Delsarte–Yudin and Cohn–Woo three-point bounds for 34 particles on the sphere S¹⁵ with the long-range repulsion −r

N = 34 classical particles lie on the unit sphere in ℝ¹⁶, and r is the chord between two. The energy E sums −r over all 561 pairs, and E₀ is its minimum.

Bounds are rounded outwards (lower ones down, upper ones up). The percentages that pairs and triples leave or close come from the printed bounds.

With t = x·y = 1 − r²/2, a pair has f(t) = −(2 − 2t)^(1/2). The zonal polynomials of S¹⁵ are P₁ = t, P₂ = (16t² − 1)/15, P₃ = (6t³ − t)/5, P₄ = (120t⁴ − 36t² + 1)/85, … By the addition theorem, each structure factor S_k = 1 + (1/17) Σ_pairs P_k(t) is a sum of squares. For h = Σ c_k P_k,
E = 578 c₀ − 17 h(1) + Σ_pairs (f − h) + 17 Σ_(k≥1) c_k S_k,
so E₀ ≥ 578 c₀ − 17 h(1) if h ≤ f and c₁, c₂, … ≥ 0.

Where should h touch f? The uniform moments are ⟨t^j⟩ = 0, 1/16, 0, 1/96, … If S₁ to S_m vanished, a particle's 33 partners would have Σ t^j = 34⟨t^j⟩ − 1 = −1, 9/8, −1, −31/48, … up to j = m. Rule m, the Gauss or Radau quadrature for these sums, puts w partners at each root t of a polynomial. As f's derivatives are nonnegative, its Hermite interpolant there is an h ≤ f. Each has c_k ≥ 0, and proves E₀ ≥ 17 Σ w f. The last column is the rule's own 1 + Σ w P_(m+1)(t), which no real configuration can make negative. All entries are calculated from the unrounded t and w.
m | polynomial | t (w) | f(t) | lower bound | S_(m+1)
1 | 33t + 1 | −1/33 (33) | −1.435 | −805.31 | −1.2
2 | (t + 1)(256t − 1) | −1 (1.12), 0.004 (31.88) | −2.000, −1.411 | −803.074 | −0.15
3 | 136t² + 120t − 1 | −0.891 (1.42), 0.008 (31.58) | −1.945, −1.408 | −802.9953 | 2.2
At m = 4, the rule has a root outside (−1, 1). Rule 3 has S₅ = 0.36, S₆ = 1.4, S₇ = 0.58, S₈ = 1.4, S₉ = 0.77, and nothing negative up to k = 16, so by duality those degrees add nothing.

For an explicit h of degree 3, round the nodes to −0.9, −0.9, 0, 0 (doubled where h is tangent). Calculated unrounded and shown to 7 decimals, f's divided differences are
order 0: −1.9493589, −1.9493589, −1.4142136, −1.4142136
order 1: 0.5129892, 0.5946059, 0.7071068
order 2: 0.0906852, 0.125001
order 3: 0.0381286
h = −1.9493589 + 0.5129892(t + 0.9) + 0.0906852(t + 0.9)² + 0.0381286(t + 0.9)²t
= −1.4142136 + 0.7071068t + 0.1593167t² + 0.0381286t³
= −1.4042563 + 0.7134615 P₁ + 0.1493594 P₂ + 0.0317738 P₃.
Here f − h = (t + 0.9)²t² f⁽⁴⁾(ξ)/24 ≥ 0, h(1) = −0.50966 and E₀ ≥ −802.996.

Could real particles follow rule 3? Call its shells A, B. The polynomials ℓ_a = Σ ℓ_ak P_k that are 1 on shell a and 0 on the others are 0.0092 − 1.1125 P₁, 0.9908 + 1.1125 P₁. Sums of their products would be uniform averages, so a pair in shell c, at t, would carry 34 Σ ℓ_ak ℓ_bk P_k(t)/n_k − ℓ_a(1)δ_bc − ℓ_b(1)δ_ac triangles with the other sides a and b, where n_k = 1, 16 counts harmonics. The table uses the unrounded t and ℓ.
ab on c | Gram determinant | count
AA on A | −2.792 | −0.133
AB on A | −0.573 | 0.548
BB on A | 0.207 | 31.036
AA on B | −0.573 | 0.025
AB on B | 0.207 | 1.391
BB on B | 1 | 29.193
The count is negative for AA on A. The count is positive, although a negative determinant forbids the triangle, for AB on A and AA on B. About one particle, each of its B partners would see others at azimuthal cosines −0.891 (×1.391), 0.008 (×29.193), so (from the unrounded values) their structure factors on S¹⁴ would start 0, 0, 0.02, 2.17, 0.38, 1.4.

For three distinct particles x, y, z let u = x·y, v = x·z, p = y·z − uv and q = (1 − u²)(1 − v²). The zonal polynomials of the azimuths about x become Q₀ = 1, Q₁ = p, Q₂ = (15p² − q)/14, Q₃ = (17p³ − 3pq)/14, Q₄ = (323p⁴ − 102p²q + 3q²)/224, Q₅ = (399p⁵ − 190p³q + 15pq²)/224, … Averaged over triples, M_k[i, j] = 32⟨u^i v^j Q_k⟩ + ⟨u^(i+j) (1 − u²)^k⟩ is positive semidefinite, by the same addition theorem, and the Gram determinant requires q ≥ p². A semidefinite program adds this up to total degree D, and interval arithmetic verifies its bound.
D | moments | nearest shells t (w) with w > 0.06, uncertified | lower bound | seconds
6 | 22 | −1 (0.6), −0.76 (0.8), 0.01 (31.5) | −802.9807 | 0.3
8 | 40 | −1 (0.7), −0.85 (0.4), −0.04 (18.7), 0.06 (13.1) | −802.95763 | 0.7
10 | 66 | −1 (1), −0.06 (16), 0.06 (16) | −802.9560680 | 2.1

The best of 1000 numerical descents has, numerically, the same distances around every particle. Its pairs lie at t = −1 (×17), −1/16 (×272), 1/16 (×272), where f = −2.000, −1.458, −1.369. Its verified energy gives −802.9560680 ≤ E₀ ≤ −802.9560679. Random positions average −786.80, so the correlation energy (the amount that the upper bound saves) is 16.16. Pairs alone leave 0.24% of the correlation energy. Triples close 37.2% of that at D = 6, 96.0% at D = 8 and over 99.9% at D = 10, leaving under 10⁻⁵%.

At D = 8 the gain over pairs (uncertified) falls to 91% without q ≥ p², 61% without M₀, 29% without M₁ and 47% without M₂. It stays above 95% without any one of M₃ and M₄. At D = 10, no pair's slack can exceed the gap, so interval bounds on it show that a ground state has every r in [1.358, 1.384], [1.443, 1.469] or [1.999, 2].